A Schur complement for the spin-1/2 XXZ model on a graph of six sites and eight bonds

The bonds ⟨ij⟩ are 1–2, 2–3, 2–4, 2–5, 2–6, 3–6, 4–5, 5–6. H = Σ J [Δ SᵢᶻSⱼᶻ − SᵢˣSⱼˣ − SᵢʸSⱼʸ], in the sector whose total Sᶻ is N below its maximum. Enclose the lowest eigenvalue E₀ for
  (a) N = 3; J = 4; Δ = −2
  (b) N = 3; J = 4; Δ = 1
  (c) N = 3; J = 4; Δ = −1/2

Bounds, including intermediate ones, are rounded outwards (lower ones down, upper ones up). Percentages come from the rounded numbers as printed.

(a) No off-diagonal element is positive, so by Perron–Frobenius some ground state is nonnegative and has every symmetry. Up to the site permutation (3 4)(5 6), and flipping all spins, the amplitudes (with their weights) are ψ₁ on ↓↓↓↑↑↑ (4), ψ₂ on ↓↓↑↑↓↑ (4), ψ₃ on ↓↑↓↓↑↑ (2), ψ₄ on ↓↑↓↑↓↑ (4), ψ₅ on ↓↑↓↑↑↓ (4), ψ₆ on ↓↑↑↑↓↓ (2). The weight w counts the configurations that share an amplitude. H is symmetric for the squared norm Σ wψ², and ⟨H⟩ = Σ wψ(Hψ)/Σ wψ². On the amplitudes, H acts as
  (Hψ)₁ = −2ψ₂ − 2ψ₃ − 2ψ₄ − 2ψ₅
  (Hψ)₂ = −2ψ₁ + 2ψ₂ − 2ψ₄ − 2ψ₅ − 2ψ₆
  (Hψ)₃ = −4ψ₁ + 4ψ₃ − 4ψ₄ − 2ψ₆
  (Hψ)₄ = −2ψ₁ − 2ψ₂ − 2ψ₃ + 6ψ₄ − 2ψ₅ − 2ψ₆
  (Hψ)₅ = −2ψ₁ − 2ψ₂ − 2ψ₄ − 2ψ₅
  (Hψ)₆ = −4ψ₂ − 2ψ₃ − 4ψ₄ + 4ψ₆

Single out ψ₅, which has the lowest diagonal entry. Call its index a, and write Hₐₖ for the coefficient of ψₖ in (Hψ)ₐ. The block Q of the other amplitudes has no positive off-diagonal element. So for any positive vector u, it exceeds the diagonal matrix of the ratios dₖ = (Qu)ₖ/uₖ by a sum of squares. Eliminating those amplitudes then proves H ≥ E, if E is below every dₖ and Σₖ HₐₖHₖₐ/(dₖ − E) ≤ Hₐₐ − E. With u = (1, …, 1) the ratios are −6, −4, −6, −2, −6, and E = −7.25 passes:
  4/(−6 + 7.25) + 4/(−4 + 7.25) + 4/(−2 + 7.25) ≤ 5.1927 ≤ −2 + 7.25 = 5.25.

For an upper bound, ψ = (9, 7, 7, 6, 10, 6) has Hψ = (−60, −48, −44, −42, −64, −42) and ⟨H⟩ = (−2160 − 1344 − 616 − 1008 − 2560 − 504)/(324 + 196 + 98 + 144 + 400 + 72) = −4096/617 ≤ −6.6385. Second-order perturbation theory, Hₐₐ − Σₖ HₐₖHₖₐ/(Hₖₖ − Hₐₐ), gives −2 − 2 − 1 − 1/2 = −5.5, provably too high.

Hence −7.25 ≤ E₀ ≤ −6.6385, a gap of 9.2% of the trial energy's depth below the best unsymmetrized configuration (at 0). Numerically (uncertified) E₀ ≈ −6.6452, so the lower bound has 99% of the slack.

(b) Now
  (Hψ)₁ = −2ψ₂ − 2ψ₃ − 2ψ₄ − 2ψ₅
  (Hψ)₂ = −2ψ₁ − 4ψ₂ − 2ψ₄ − 2ψ₅ − 2ψ₆
  (Hψ)₃ = −4ψ₁ − 2ψ₃ − 4ψ₄ − 2ψ₆
  (Hψ)₄ = −2ψ₁ − 2ψ₂ − 2ψ₃ − 6ψ₄ − 2ψ₅ − 2ψ₆
  (Hψ)₅ = −2ψ₁ − 2ψ₂ − 2ψ₄ − 2ψ₅
  (Hψ)₆ = −4ψ₂ − 2ψ₃ − 4ψ₄ − 2ψ₆

Single out ψ₄. With u = (1, …, 1) the ratios are −6, −10, −8, −6, −8, and E = −12.46 passes:
  4/(−6 + 12.46) + 4/(−10 + 12.46) + 8/(−8 + 12.46) + 4/(−6 + 12.46) + 8/(−8 + 12.46) ≤ 6.4519 ≤ −6 + 12.46 = 6.46.

With u = (6, 8, 9, 5, 10) the ratios are −22/3, −37/4, −62/9, −38/5, −7, and E = −12.16 passes:
  4/(−22/3 + 12.16) + 4/(−37/4 + 12.16) + 8/(−62/9 + 12.16) + 4/(−38/5 + 12.16) + 8/(−7 + 12.16) ≤ 6.1486 ≤ −6 + 12.16 = 6.16.

For an upper bound, ψ = (6, 8, 9, 12, 5, 10) has Hψ = (−68, −98, −110, −148, −62, −118) and ⟨H⟩ = (−1632 − 3136 − 1980 − 7104 − 1240 − 2360)/(144 + 256 + 162 + 576 + 100 + 200) = −8726/719 ≤ −12.1363. Second-order perturbation theory gives −6 − 2/3 − 2 − 2 − 1 − 2 ≈ −13.667, provably too low.

Hence −12.16 ≤ E₀ ≤ −12.1363, a gap of 0.29% of the trial energy's depth below the best unsymmetrized configuration (at −4). Numerically E₀ ≈ −12.1440, so the lower bound has 68% of the slack.

(c) Now
  (Hψ)₁ = −2ψ₂ − 2ψ₃ − 2ψ₄ − 2ψ₅
  (Hψ)₂ = −2ψ₁ − ψ₂ − 2ψ₄ − 2ψ₅ − 2ψ₆
  (Hψ)₃ = −4ψ₁ + ψ₃ − 4ψ₄ − 2ψ₆
  (Hψ)₄ = −2ψ₁ − 2ψ₂ − 2ψ₃ − 2ψ₅ − 2ψ₆
  (Hψ)₅ = −2ψ₁ − 2ψ₂ − 2ψ₄ − 2ψ₅
  (Hψ)₆ = −4ψ₂ − 2ψ₃ − 4ψ₄ + ψ₆

Single out ψ₅. With u = (9, 10, 11, 11, 11) the ratios are −64/9, −36/5, −91/11, −82/11, −95/11, and E = −8.99 passes:
  4/(−64/9 + 8.99) + 4/(−36/5 + 8.99) + 4/(−82/11 + 8.99) ≤ 6.9687 ≤ −2 + 8.99 = 6.99.

With u = (28, 31, 32, 34, 33) the ratios are −97/14, −221/31, −141/16, −124/17, −97/11, and E = −8.88 passes:
  4/(−97/14 + 8.88) + 4/(−221/31 + 8.88) + 4/(−124/17 + 8.88) ≤ 6.8565 ≤ −2 + 8.88 = 6.88.

For an upper bound, ψ = (7, 8, 8, 9, 7, 9) has Hψ = (−64, −72, −74, −78, −62, −75) and ⟨H⟩ = (−1792 − 2304 − 1184 − 2808 − 1736 − 1350)/(196 + 256 + 128 + 324 + 196 + 162) = −5587/631 ≤ −8.8541. Second-order perturbation theory gives −2 − 2 − 4 − 2 = −10, provably too low.

Hence −8.88 ≤ E₀ ≤ −8.8541, a gap of 0.29% of the trial energy's depth below the best unsymmetrized configuration (at 0). Numerically E₀ ≈ −8.8618, so the lower bound has 70% of the slack.